Thermal correlation of the spin-½ XY ferromagnet on the martini lattice at T = 8

The infinite martini lattice has sites A, B, C and D in each cell (x,y). The bonds are A–B, A–C, A–D(0,−1), B–C, B–D(−1,0), C–D and their translates, where a bare letter means cell 0. Each site has Pauli matrices X, Y, Z, and H is the sum of −XᵢXⱼ − YᵢYⱼ over bonds. Bound ⟨X₁X₂⟩, where spin 1 is on A and spin 2 is on B, in any equilibrium state at temperature T = 8 that has all of H's symmetries.

Bounds are rounded outwards (lower ones down, upper ones up), unless marked "about". Gaps come from the printed numbers.

In equilibrium no local operator a can lower the free energy, which gives the energy–entropy balance ⟨a†[H,a]⟩/T ≥ ⟨a†a⟩ ln(⟨a†a⟩/⟨aa†⟩). The right side is convex, and so at least its tangent (1 + t)⟨a†a⟩ − c⟨aa†⟩ whenever c ≥ eᵗ.

Number the nearby sites 3 = C, 4 = D(0,−1), 5 = D(−1,0). Then [H, X₁] = 2iZ₁Y₂ + 2iZ₁Y₃ + 2iZ₁Y₄ and [H, Z₁] = 2iY₁X₂ − 2iX₁Y₂ + 2iY₁X₃ − 2iX₁Y₃ + 2iY₁X₄ − 2iX₁Y₄, and so on. Symmetry, with complex conjugation, reduces the averages needed below to m₁ = ⟨X₁X₂⟩, m₂ = ⟨Z₁Z₂⟩, m₃ = ⟨X₁X₄⟩ and m₄ = ⟨X₂X₄⟩. Each inequality is scaled to whole numbers.

For a lower bound:
a = Z₂ − iX₁Y₂ + iY₁X₂ − Z₁ has ⟨a†a⟩ = 4 − 8m₁ − 4m₂, ⟨aa†⟩ = 4 + 8m₁ − 4m₂ and ⟨a†[H,a]⟩ = −16 + 32m₁ + 16m₂ + 16m₃ − 16m₄, and with t = 0, c = 1 gives −1 + 10m₁ + m₂ + m₃ − m₄ ≥ 0.
a = X₂ + X₁ − iY₁Z₂ − iZ₁Y₂ has ⟨a†a⟩ = 4 + 4m₂, ⟨aa†⟩ = 4 + 8m₁ − 4m₂ and ⟨a†[H,a]⟩ = −8 + 16m₁ − 8m₂ + 16m₃, and with t = 1/4, c = 9/7 gives −3 + 43m₁ − 39m₂ + 7m₃ ≥ 0.
The positive operator (1 + X₂X₄)(1 − X₁X₄) gives 1 − m₁ − m₃ + m₄ ≥ 0.
Added with weights 36, 1, 36, these make −3 + 367m₁ − 3m₂ + 7m₃ ≥ 0. As no m exceeds 1 in size, m₁ ≥ −7/367, about −0.019.

For an upper bound:
a = X₂ + X₁ + iY₁Z₂ + iZ₁Y₂ has ⟨a†a⟩ = 4 + 8m₁ − 4m₂, ⟨aa†⟩ = 4 + 4m₂ and ⟨a†[H,a]⟩ = 8 + 48m₁ − 8m₂ + 16m₃ + 16m₄, and with t = 1, c = 11/4 gives 2 − 5m₁ + 9m₂ + m₃ + m₄ ≥ 0.
a = Z₂ + iX₁Y₂ − iY₁X₂ − Z₁ has ⟨a†a⟩ = 4 + 8m₁ − 4m₂, ⟨aa†⟩ = 4 − 8m₁ − 4m₂ and ⟨a†[H,a]⟩ = 16 + 64m₁ − 16m₂ + 16m₃ + 16m₄, and with t = 1, c = 11/4 gives 5 − 30m₁ − 5m₂ + 2m₃ + 2m₄ ≥ 0.
The positive operator (1 − X₂X₄)(1 − X₁X₄) gives 1 + m₁ − m₃ − m₄ ≥ 0.
Added with weights 4, 7, 17, these make 60 − 213m₁ + m₂ + m₃ + m₄ ≥ 0. As no m exceeds 1 in size, m₁ ≤ 21/71, about 0.296.

Imposing this for every a on k connected sites, at 12 equally spaced t up to ±0.6875, with stationarity and positive density matrices on k + 1 sites, is a semidefinite program. Gaps are relative to a 14-site cluster's uncertified 0.14.
k | shapes of k sites | unknown averages | m₁ ≥ | m₁ ≤ | gap | time
1 | 2 | 4 | −0.502 | 1.000 | 1073% | 0.1 s
2 | 2 | 8 | 0.077 | 0.201 | 89% | 0.2 s
3 | 3 | 58 | 0.106 | 0.172 | 47% | 2 s

At k = 3, the range is [−0.334, 0.667] without the balance inequalities, [0.103, 0.437] with only the negative t, [0.084, 0.172] with only the positive t, and [0.105, 0.179] with four t up to ±0.5625. Leaving out stationarity changes neither end by as much as 0.001. At other temperatures, with the t spaced to suit, it is [0.030, 0.034] at T = 32, [0.059, 0.074] at T = 16, [0.152, 0.415] at T = 4 and [0.170, 0.643] at T = 2.